The curvature of the energy in N for hard-core bosons on a pentagonal bipyramid

The bonds ⟨ij⟩ are 1–2, 1–5, 1–6, 1–7, 2–3, 2–6, 2–7, 3–4, 3–6, 3–7, 4–5, 4–6, 4–7, 5–6, 5–7. N bosons, at most one to a site, have H = Σ [V nᵢnⱼ − t(bᵢ†bⱼ + bⱼ†bᵢ)]. With E(N) the lowest eigenvalue, is G = E(N + 1) + E(N − 1) − 2E(N) positive?
  (a) N = 2; t = 1; V = 6
  (b) N = 2; t = 1; V = 4

Bounds are rounded outwards (lower ones down, upper ones up). Percentages come from the rounded numbers as printed.

(a) Take N = 1. No off-diagonal element is positive, so by Perron–Frobenius some ground state is nonnegative and has every symmetry. Up to the site permutations (1 2 3 4 5), (6 7) and (1 2)(3 5), the amplitudes (with their weights) are ψ₁ on 1000000 (5), ψ₂ on 0000010 (2). The weight w counts the configurations that share an amplitude. H is symmetric for the squared norm Σ wψ², and ⟨H⟩ = Σ wψ(Hψ)/Σ wψ². On the amplitudes, H acts as
  (Hψ)₁ = −2ψ₁ − 2ψ₂
  (Hψ)₂ = −5ψ₁
For any positive ψ, the lowest level is a weighted average of the entry-by-entry ratios Hψ/ψ, as the overlap of ψ with that nonnegative ground state shows. So the least ratio is a lower bound (Barta), while ⟨H⟩ is an upper bound. ψ = (19, 22) gives Hψ = (−82, −95), with ratios of about −4.32, −4.32. The least gives E(1) ≥ −95/22 ≥ −4.3182, and ⟨H⟩ = (−7790 − 4180)/(1805 + 968) ≤ −4.3166.

Take N = 2. The amplitudes (with their weights) are ψ₁ on 1100000 (5), ψ₂ on 1010000 (5), ψ₃ on 1000010 (10), ψ₄ on 0000011 (1). Now
  (Hψ)₁ = 6ψ₁ − 2ψ₂ − 4ψ₃
  (Hψ)₂ = −2ψ₁ − 2ψ₂ − 4ψ₃
  (Hψ)₃ = −2ψ₁ − 2ψ₂ + 4ψ₃ − ψ₄
  (Hψ)₄ = −10ψ₃
ψ = (14, 39, 17, 38) gives Hψ = (−62, −174, −76, −170), with ratios of about −4.43, −4.46, −4.47, −4.47. The least gives E(2) ≥ −85/19 ≥ −4.4737, and ⟨H⟩ = (−4340 − 33930 − 12920 − 6460)/(980 + 7605 + 2890 + 1444) ≤ −4.4624.

Take N = 3. The amplitudes (with their weights) are ψ₁ on 1110000 (5), ψ₂ on 1101000 (5), ψ₃ on 1100010 (10), ψ₄ on 1010010 (10), ψ₅ on 1000011 (5). Now
  (Hψ)₁ = 12ψ₁ − 2ψ₂ − 4ψ₃ − 2ψ₄
  (Hψ)₂ = −2ψ₁ + 4ψ₂ − 2ψ₃ − 4ψ₄
  (Hψ)₃ = −2ψ₁ − ψ₂ + 18ψ₃ − 2ψ₄ − 2ψ₅
  (Hψ)₄ = −ψ₁ − 2ψ₂ − 2ψ₃ + 10ψ₄ − 2ψ₅
  (Hψ)₅ = −4ψ₃ − 4ψ₄ + 10ψ₅
ψ = (11, 33, 6, 13, 9) gives Hψ = (16, 46, 9, 23, 14), with ratios of about 1.45, 1.39, 1.5, 1.77, 1.56. The least gives E(3) ≥ 46/33 ≥ 1.3939, and ⟨H⟩ = (880 + 7590 + 540 + 2990 + 630)/(605 + 5445 + 360 + 1690 + 405) = 842/567 ≤ 1.4851.

Hence G ≥ 1.3939 − 4.3182 − 2·(−4.4624) = 6.0005 and G ≤ 1.4851 − 4.3166 − 2·(−4.4737) = 6.1159, a range of 1.9% of the uncertified numerical value 6.091. So G > 0, and at any chemical potential μ strictly between −0.1442 and 5.8563, E − μN is lower at N = 2 than at 1 or 3.

(b) Take N = 1. Up to the site permutations (1 2 3 4 5), (6 7) and (1 2)(3 5), the amplitudes (with their weights) are ψ₁ on 1000000 (5), ψ₂ on 0000010 (2). Now
  (Hψ)₁ = −2ψ₁ − 2ψ₂
  (Hψ)₂ = −5ψ₁
ψ = (19, 22) gives Hψ = (−82, −95), with ratios of about −4.32, −4.32. The least gives E(1) ≥ −95/22 ≥ −4.3182, and ⟨H⟩ = (−7790 − 4180)/(1805 + 968) ≤ −4.3166.

Take N = 2. The amplitudes (with their weights) are ψ₁ on 1100000 (5), ψ₂ on 1010000 (5), ψ₃ on 1000010 (10), ψ₄ on 0000011 (1). Now
  (Hψ)₁ = 4ψ₁ − 2ψ₂ − 4ψ₃
  (Hψ)₂ = −2ψ₁ − 2ψ₂ − 4ψ₃
  (Hψ)₃ = −2ψ₁ − 2ψ₂ + 2ψ₃ − ψ₄
  (Hψ)₄ = −10ψ₃
ψ = (15, 32, 18, 35) gives Hψ = (−76, −166, −93, −180), with ratios of about −5.07, −5.19, −5.17, −5.14. The least gives E(2) ≥ −83/16 = −5.1875, and ⟨H⟩ = (−5700 − 26560 − 16740 − 6300)/(1125 + 5120 + 3240 + 1225) = −790/153 ≤ −5.1633.

Take N = 3. The amplitudes (with their weights) are ψ₁ on 1110000 (5), ψ₂ on 1101000 (5), ψ₃ on 1100010 (10), ψ₄ on 1010010 (10), ψ₅ on 1000011 (5). Now
  (Hψ)₁ = 8ψ₁ − 2ψ₂ − 4ψ₃ − 2ψ₄
  (Hψ)₂ = −2ψ₁ + 2ψ₂ − 2ψ₃ − 4ψ₄
  (Hψ)₃ = −2ψ₁ − ψ₂ + 12ψ₃ − 2ψ₄ − 2ψ₅
  (Hψ)₄ = −ψ₁ − 2ψ₂ − 2ψ₃ + 6ψ₄ − 2ψ₅
  (Hψ)₅ = −4ψ₃ − 4ψ₄ + 6ψ₅
ψ = (17, 39, 11, 20, 17) gives Hψ = (−26, −58, −15, −31, −22), with ratios of about −1.53, −1.49, −1.36, −1.55, −1.29. The least gives E(3) ≥ −1.55, and ⟨H⟩ = (−2210 − 11310 − 1650 − 6200 − 1870)/(1445 + 7605 + 1210 + 4000 + 1445) = −4648/3141 ≤ −1.4797.

Hence G ≥ −1.55 − 4.3182 − 2·(−5.1633) = 4.4584 and G ≤ −1.4797 − 4.3166 − 2·(−5.1875) = 4.5787, a range of 2.7% of the numerical value 4.530. So G > 0, and at any chemical potential μ strictly between −0.8451 and 3.6133, E − μN is lower at N = 2 than at 1 or 3.